Bounds on the magnetization curve of the spin-1/2 Heisenberg antiferromagnet on the pendant-spin martini lattice, J = (1/2, 1, 1/4, 1)

Spins 1/2 sit on the infinite martini lattice with one extra site hanging from every site. Its 2D cell has eight sites (A1 to A3, B, C1 to C3, D), and B(0,−1) is B shifted by (0,−1) cells. Each cell's ten bonds form four symmetry classes:
class 1, J₁ = 1/2: A1–A2, A1–A3, A2–A3 (making triangles)
class 2, J₂ = 1: A1–B(0,−1), A2–B(−1,0), A3–B (making three-arm stars)
class 3, J₃ = 1/4: A1–C1, A2–C2, A3–C3 (to the pendant sites, making dimers)
class 4, J₄ = 1: B–D (to the pendant sites, making dimers)
H = Σ J Sᵢ·Sⱼ − h Σ Sᶻᵢ counts each bond once, with ħ = 1. Bound the ground-state energy per site e at every h ≥ 0, and the field h* at which all spins become polarized.

Decimal bounds and ranges are rounded outwards (lower ends down, upper ends up). Gaps and the trial energy's size come from the rounded bounds.

Let c₁, c₂, c₃, c₄ be the mean of ⟨S·S⟩ over each class, and m that of ⟨Sᶻ⟩, which by site letter is m = (3/8)m(A) + (1/8)m(B) + (3/8)m(C) + (1/8)m(D). Then e = (3/16)c₁ + (3/8)c₂ + (3/32)c₃ + (1/8)c₄ − hm. A piece with total spin T has Tᶻ ≤ T, so any rising line under its levels, plotted against T, is an operator inequality in Tᶻ. Averaged over the piece's symmetry copies, it holds for these means in any state. S₁, S₂, … are a piece's spins as listed, and a sum of spins shares its letter with its quantum number.

The bond A1–A2 has levels −3/4, 1/4 at T = 0, 1, so c₁ ≥ max[−3/4, 2m(A) − 3/4].
The bond A1–B(0,−1) likewise gives c₂ ≥ max[−3/4, m(A) + m(B) − 3/4].
The bond A1–C1 likewise gives c₃ ≥ max[−3/4, m(A) + m(C) − 3/4].
The bond B–D likewise gives c₄ ≥ max[−3/4, m(B) + m(D) − 3/4].
(a) On the four-arm star {B, A3, D, A1(0,1), A2(1,0)}, K = S₂+S₃+S₄+S₅ and T = S₁+K give S₁·K = (1/2)T(T+1) − (1/2)K(K+1) − 3/8. Its lowest level for each T is −1, −3/2, 1 at T = 1/2, 3/2, 5/2, and Tᶻ averages to 3m(A) + m(B) + m(D). So
  3c₂ + c₄ ≥ max[−3/2, (15/2)m(A) + (5/2)m(B) + (5/2)m(D) − 21/4].
(b) On the triangle {A1, A2, A3}, T = S₁+S₂+S₃ gives S₁·S₂ + S₁·S₃ + S₂·S₃ = (1/2)T(T+1) − 9/8. Its lowest level for each T is −3/4, 3/4 at T = 1/2, 3/2, and Tᶻ averages to 3m(A). So
  3c₁ ≥ max[−3/4, (9/2)m(A) − 3/2].

Minimizing e under these, with c₁ ≤ 1/4, c₂ ≤ 1/4, c₃ ≤ 1/4, c₄ ≤ 1/4, |m(A)| ≤ 1/2, |m(B)| ≤ 1/2, |m(C)| ≤ 1/2 and |m(D)| ≤ 1/2, gives a broken line:
h | optimal c₁, c₂, c₃, c₄ | optimal m(A), m(B), m(C), m(D) | e ≥
0 to 1/4 | −1/4, −7/12, −3/4, 1/4 | −1/3, 1/2, 1/3, 1/2 | −39/128 − (1/8)h
1/4 to 1/3 | −1/4, −7/12, −7/12, 1/4 | −1/3, 1/2, 1/2, 1/2 | −37/128 − (3/16)h
1/3 to 4/3 | −1/4, −11/24, −1/12, −1/8 | 1/6, 1/8, 1/2, 1/2 | −31/128 − (21/64)h
4/3 to 3 | 0, −5/12, 1/12, −1/4 | 1/3, 0, 1/2, 1/2 | −23/128 − (3/8)h
above 3 | 1/4, 1/4, 1/4, 1/4 | 1/2, 1/2, 1/2, 1/2 | 25/128 − (1/2)h
As e is concave in h, and its slope is at least −1/2, only the corners need proof, each by a positive combination of the inequalities:
  h = 0: e = (3/32)c₃ + (1/8)(3c₂ + c₄) + (3/16)c₁ ≥ −9/128 − 3/16 − 3/64 = −39/128
  h = 1/4: e = (1/32)(−m(B)) + (1/32)(−m(D)) + (3/32)(c₃ − m(A) − m(C)) + (1/8)(3c₂ + c₄) + (3/16)c₁ ≥ −1/64 − 1/64 − 9/128 − 3/16 − 3/64 = −43/128
  h = 1/3: e = (1/32)(−m(C)) + (1/32)(−m(D)) + (1/32)(c₂ − m(A) − m(B)) + (3/32)(c₃ − m(A) − m(C)) + (1/96)(c₄ − m(B) − m(D)) + (11/96)(3c₂ + c₄) + (3/16)c₁ ≥ −1/64 − 1/64 − 3/128 − 9/128 − 1/128 − 11/64 − 3/64 = −45/128
  h = 4/3: e = (13/32)(−m(C)) + (1/8)(−m(D)) + (1/8)(c₂ − m(A) − m(B)) + (3/32)(c₃ − m(A) − m(C)) + (1/24)(c₄ − m(B) − m(D)) + (1/12)(3c₂ + c₄) + (3/32)(2c₁ − 3m(A)) ≥ −13/64 − 1/16 − 3/32 − 9/128 − 1/32 − 1/8 − 3/32 = −87/128
  h = 3: e = (33/32)(−m(C)) + (1/8)(−m(D)) + (1/8)(c₂ − m(A) − m(B)) + (3/32)(c₃ − m(A) − m(C)) + (1/24)(c₄ − m(B) − m(D)) + (1/24)(6c₂ + 2c₄ − 15m(A) − 5m(B) − 5m(D)) + (3/32)(2c₁ − 3m(A)) ≥ −33/64 − 1/16 − 3/32 − 9/128 − 1/32 − 7/16 − 3/32 = −167/128

Trial states give upper bounds. In the cone state the spins have azimuth 0° at A1, 120° at A2, 240° at A3, 60° at B, 180° at C1, 300° at C2, 60° at C3, 240° at D, advancing by 120° and 240° per cell along the axes, and one polar angle θ. So e ≤ −(11/64) sin²θ + (25/128) cos²θ − (1/2)h cos θ, which is least at cos θ = (32/47)h, up to 1.
State 1 has B down and the rest up: c₁ = 1/4, c₂ = −1/4, c₃ = 1/4, c₄ = −1/4 and m = 3/8, so e ≤ −7/128 − (3/8)h.
State 2 has all spins up: c₁ = 1/4, c₂ = 1/4, c₃ = 1/4, c₄ = 1/4 and m = 1/2, so e ≤ 25/128 − (1/2)h.

The pieces are added one at a time below. Gaps are relative to 0.171, the size of the trial energy at h = 0. The last column is what the inequalities allow once e is at most the trial energy, before that is rounded.
h | e ≥ from bonds | with (a) | with (b) | e ≤ | gap | m over its saturated value
0 | −0.586 | −0.399 | −0.305 | −0.171 (cone) | 78% | ≤ 0.76
0.5 | −0.633 | −0.493 | −0.407 | −0.242 (state 1) | 96% | ≤ 0.85
1 | −0.727 | −0.633 | −0.571 | −0.429 (state 1) | 83% | 0.25 to 0.88
1.5 | −0.868 | −0.774 | −0.743 | −0.617 (state 1) | 74% | 0.45 to 0.92
2 | −1.055 | −0.946 | −0.930 | −0.804 (state 2) | 74% | 0.54 to 1.00
2.5 | −1.243 | −1.133 | −1.118 | −1.054 (state 2) | 37% | 0.64 to 1.00

Above h = 3 the lower bound equals the polarized state's energy, so h* ≤ 3. The cone is lower than that state up to h = 47/32. Small tilts εu, with u = −3, 4, −3, 9, 0, 0, 0, −2 on A1, A2, A3, B, C1, C2, C3, D and reversed with each step along the first axis, do better. As Σ(uᵢ − uⱼ)² is 98, 457, 34 and 121 by class, they change a cell's energy by ε²/2 times hΣSᵢuᵢ² − ΣJSᵢSⱼ(uᵢ − uⱼ)² = (119/2)h − 1271/8, which is negative for h < 1271/476. So 2.670 ≤ h* ≤ 3.000.